Freezing one spin at a time: a lower bound for a 12-site piece of the square lattice in the Hubbard model

The sites, with one orbital each, lie on a square grid:

     1
 2   3   4   5   6
         7   8   9  10
                11  12

The 14 nearest-neighbour bonds are 2–3–4–5–6, 7–8–9–10, 11–12, 1–3, 4–7, 5–8, 6–9, 9–11 and 10–12. The Hamiltonian is H = −t Σ hᵢⱼ + U Σ nᵢ↑nᵢ↓, where hᵢⱼ = Σσ (c†ᵢσ cⱼσ + h.c.) hops along a bond. Here t = 1 and U = 8, so energies are in units of t.

We bound E₀, the lowest energy of this finite lattice model with 10 electrons, from below using only 12×12 matrices.

Bounds are rounded outwards (lower ones down, upper ones up), unless marked “about”. Gaps and percentages come from the printed numbers.

The one-electron levels are ±2.668, ±2.013, ±1.464, ±0.760, ±0.335 and 0 (twice), so 10 free electrons close a shell below a gap of 0.335. Minimizing the one-body part and the interaction separately gives about −14.48. From above, the best determinant found, which breaks spin symmetry with |n↑ − n↓| up to 0.93, gives −5.491 and a Lanczos vector of spin 0 over 627,264 determinants gives E₀ ≤ −7.050, a correlation energy of 1.559.

Every multiplet has a state with five electrons of each spin. Write H = H↑ + H↓, where H↑ has the up spins' one-body terms and half of the interaction. The down electrons don't move in H↑ (a Falicov–Kimball model), so its minimum is found by freezing them on five sites, raising those by 4, and filling the lowest five levels. H↓ has the same minimum. There are 792 patterns, in 428 symmetry classes, and all were bounded in interval arithmetic in 0.02 s. These are the lowest eight and the highest two. A bond is cut if just one of its ends holds a frozen electron.

frozen on | equivalent patterns | bonds cut | moving electrons there | energy ≥
{1, 2, 7, 10, 11} | 1 | 8 | 0.24 | −4.5551
{1, 2, 6, 10, 11} | 1 | 8 | 0.25 | −4.5513
{1, 2, 8, 10, 11} | 1 | 9 | 0.27 | −4.5212
{1, 2, 6, 10, 12} | 2 | 6 | 0.20 | −4.4797
{1, 2, 6, 7, 8} | 1 | 7 | 0.20 | −4.4744
{1, 2, 6, 8, 10} | 2 | 9 | 0.25 | −4.4718
{1, 2, 7, 10, 12} | 2 | 6 | 0.20 | −4.4622
{1, 2, 4, 7, 10} | 2 | 7 | 0.23 | −4.4611
{3, 4, 5, 9, 12} | 1 | 11 | not unique | −3.0782
{3, 5, 7, 9, 12} | 1 | 14 | 0.48 | −2.8174

With {1, 2, 7, 10, 11} frozen, the filled levels are −2.348, −1.375, −0.598, −0.136 and −0.098, and the next is 0.855. Before rounding, the filled levels add up to the table's first energy, so E₀ ≥ 2×(−4.5551) = −9.1102. That closes 72% of the distance from −14.48 to the upper bound and leaves 132% of the correlation energy.

Nothing yet makes the frozen and the moving electrons share one density, as the two spins do at Sᶻ = 0 in any multiplet. Adding Σ wᵢ(nᵢ↑ − nᵢ↓) to H↑ and subtracting it from H↓ leaves H unchanged, and keeps the halves mirror images. A moving electron now pays wᵢ and a frozen one −wᵢ. The table gives mean densities per spin and site for the pattern above, each rounded on its own, and tuned values of w, with w₁ = 0.

equivalent sites | frozen | moving | trial state | w
1, 2 | 1 | 0.03 | 0.47 | 0
3 | 0 | 0.70 | 0.43 | 0.2
4 | 0 | 0.47 | 0.37 | 0.16
5 | 0 | 0.60 | 0.35 | 0.11
6 | 0 | 0.72 | 0.39 | 0.06
7 | 1 | 0.05 | 0.39 | 0.06
8 | 0 | 0.72 | 0.35 | 0.11
9 | 0 | 0.65 | 0.38 | 0.21
10, 11 | 1 | 0.07 | 0.47 | 0.06
12 | 0 | 0.89 | 0.47 | 0.07

lowest patterns now | bonds cut | filled levels' sum ≥ | Σw over the pattern | energy ≥
{7, 8, 9, 10, 12} | 5 | −3.6419 | 0.51 | −4.1519
{7, 8, 9, 10, 11} | 5 | −3.6493 | 0.5 | −4.1493
{4, 5, 6, 10, 11} | 8 | −3.6988 | 0.45 | −4.1488
{1, 2, 4, 5, 6} | 6 | −3.8185 | 0.33 | −4.1485
{4, 7, 10, 11, 12} | 5 | −3.7385 | 0.41 | −4.1485
{1, 2, 3, 4, 7} | 2 | −3.7279 | 0.42 | −4.1479

So E₀ ≥ 2×(−4.1519) = −8.3038, and the gap shrinks by 39%, to 80% of the correlation energy. For other U and electron numbers N the same steps give:

U | N | a lowest pattern at w = 0 | bonds cut | E₀ ≥ | with tuned w | E₀ ≤ (determinant)
−4 | 10 | {3, 5, 7, 9, 12} | 14 | −28.360 | −27.857 | −26.084
0.5 | 10 | {1, 2, 8, 10, 11} | 9 | −13.771 | −13.456 | −13.357
2 | 10 | {1, 2, 8, 10, 11} | 9 | −12.111 | −11.396 | −10.300
4 | 10 | {1, 2, 8, 10, 11} | 9 | −10.649 | −9.822 | −7.706
16 | 10 | {1, 2, 10, 11, 12} | 4 | −8.147 | −7.609 | −4.822
8 | 4 | {1, 2} | 2 | −9.178 | −8.403 | −7.180
8 | 6 | {1, 2, 7} | 4 | −10.858 | −10.132 | −7.659
8 | 8 | {1, 2, 10, 12} | 4 | −10.932 | −9.894 | −7.133
8 | 12 | {3, 4, 6, 8, 10, 11} | 13 | −5.355 | −5.355 | −3.368
8 | 14 | {3, 4, 5, 6, 8, 9, 12} | 8 | 6.889 | 7.696 | 10.509
8 | 16 | {3, 4, 5, 6, 7, 8, 9, 10} | 4 | 21.068 | 22.106 | 24.867